Seven strictly correlated electrons in a row of four model atoms

On a continuous line, the density ρ is a sum of normalized peaks, with weights 1 for exp(−1.5|x|), 3 for exp(−2|x − 6|), 1 for exp(−3|x − 9|) and 2 for exp(−1.5|x − 15|). Pairs at distance d repel with w = 1/d − 1/√(d² + 16). V is the least mean repulsion of any plan, a joint distribution of the seven positions with density ρ.

Bounds on the repulsion are rounded outwards (lower ones down, upper ones up). Gaps come from the printed numbers.

Let N(x) be the mean number to the left of x. For falling, convex w, Seidl's plan is optimal (Colombo, De Pascale and Di Marino): draw t uniformly from (0, 1), and put the electrons where N(x) = t, t + 1, t + 2, t + 3, t + 4, t + 5 and t + 6. It keeps the count in every interval as steady as whole numbers allow. Here the electrons' territories meet at x = 3.11, 5.80, 6.20, 8.02, 10.86 and 15.00.

To bound its energy, cut t into K equal slices. Since w is convex, a pair's mean repulsion in a slice is at least w at its mean distance (Jensen), and at most the chord of w there, drawn across all distances that the positions' ranges allow (w at the least, if they are unbounded). For K = 5, with the chords from unrounded positions:
t | ranges of the positions | mean positions | repulsion ≥ | ≤
0 to 0.2 | −∞ to −0.61, 3.11 to 4.99, 5.80 to 5.89, 6.20 to 6.31, 8.02 to 8.71, 10.86 to 13.93, 15.00 to 15.15 | −1.2775, 4.5189, 5.8442, 6.2564, 8.4542, 13.2704, 15.0716 | 4.06 | 5.00
0.2 to 0.4 | −0.61 to −0.15, 4.99 to 5.34, 5.89 to 5.97, 6.31 to 6.46, 8.71 to 8.93, 13.93 to 14.39, 15.15 to 15.34 | −0.353, 5.186, 5.928, 6.383, 8.829, 14.185, 15.240 | 4.99 | 5.39
0.4 to 0.6 | −0.15 to 0.15, 5.34 to 5.54, 5.97 to 6.03, 6.46 to 6.66, 8.93 to 9.08, 14.39 to 14.66, 15.34 to 15.61 | 0.000, 5.447, 6.000, 6.552, 9.003, 14.533, 15.467 | 5.25 | 5.62
0.6 to 0.8 | 0.15 to 0.61, 5.54 to 5.69, 6.03 to 6.11, 6.66 to 7.00, 9.08 to 9.31, 14.66 to 14.85, 15.61 to 16.07 | 0.353, 5.617, 6.072, 6.813, 9.179, 14.760, 15.815 | 5.00 | 5.39
0.8 to 1 | 0.61 to 3.11, 5.69 to 5.80, 6.11 to 6.20, 7.00 to 8.02, 9.31 to 10.86, 14.85 to 15.00, 16.07 to ∞ | 1.250, 5.744, 6.156, 7.399, 9.634, 14.928, 16.740 | 4.10 | 5.09

Averaging over the slices, with the last upper bound standing for V in gap/V:
K | V ≥ | V ≤ | gap/V | time
1 | 4.06 | no bound | – | 0.02 s
2 | 4.46 | 8.56 | 86% | 0.04 s
5 | 4.680 | 5.298 | 13% | 0.07 s
20 | 4.743 | 4.790 | 0.99% | 0.3 s
100 | 4.74967 | 4.75211 | 0.051% | 1 s
500 | 4.750028 | 4.750171 | 0.0030% | 7 s

The dual certificate is the Kantorovich potential u, whose slope at x is the leftward force from the other electrons when one is at x. With u(−∞) = 0, uncertified and from unrounded positions:
x | ρ | N(x) | the others | u′ | u
−1.5 | 0.079 | 0.053 | 4.3, 5.8, 6.2, 8.3, 13.0, 15.0 | 0.03 | 0.09
0 | 0.75 | 0.500 | 5.5, 6.0, 6.5, 9.0, 14.5, 15.5 | 0.04 | 0.14
1.5 | 0.079 | 0.947 | 5.8, 6.2, 7.6, 9.8, 15.0, 17.0 | 0.08 | 0.22
3 | 0.016 | 0.998 | 5.8, 6.2, 8.0, 10.7, 15.0, 19.2 | 0.20 | 0.41
4.5 | 0.15 | 1.074 | −1.3, 5.8, 6.2, 8.4, 13.3, 15.1 | 0.89 | 1.06
6 | 3.0 | 2.500 | 0.0, 5.5, 6.5, 9.0, 14.5, 15.5 | 0.08 | 5.65
7.5 | 0.17 | 3.931 | 1.3, 5.8, 6.2, 9.7, 15.0, 16.8 | −0.67 | 1.35
9 | 1.5 | 4.496 | 0.0, 5.4, 6.0, 6.5, 14.5, 15.5 | −0.26 | 0.80
10.5 | 0.019 | 4.995 | 2.8, 5.8, 6.2, 8.0, 15.0, 18.6 | −0.16 | 0.43
12 | 0.017 | 5.011 | −2.5, 3.6, 5.8, 6.2, 8.1, 15.0 | 0.02 | 0.33
13.5 | 0.16 | 5.105 | −1.0, 4.7, 5.8, 6.3, 8.5, 15.1 | 0.35 | 0.54
16.5 | 0.16 | 6.895 | 1.0, 5.7, 6.2, 7.3, 9.5, 14.9 | −0.40 | 0.47
18 | 0.017 | 6.989 | 2.5, 5.8, 6.2, 7.9, 10.3, 15.0 | −0.10 | 0.17

Moving the peaks, with their shapes fixed (K = 200):
centres | V ≥ | V ≤
0, 3, 4.5, 7.5 | 6.99198 | 6.99275
0, 4.5, 6.75, 11.25 | 5.35589 | 5.35657
0, 9, 13.5, 22.5 | 4.32822 | 4.32914
0, 12, 18, 30 | 4.1943 | 4.1955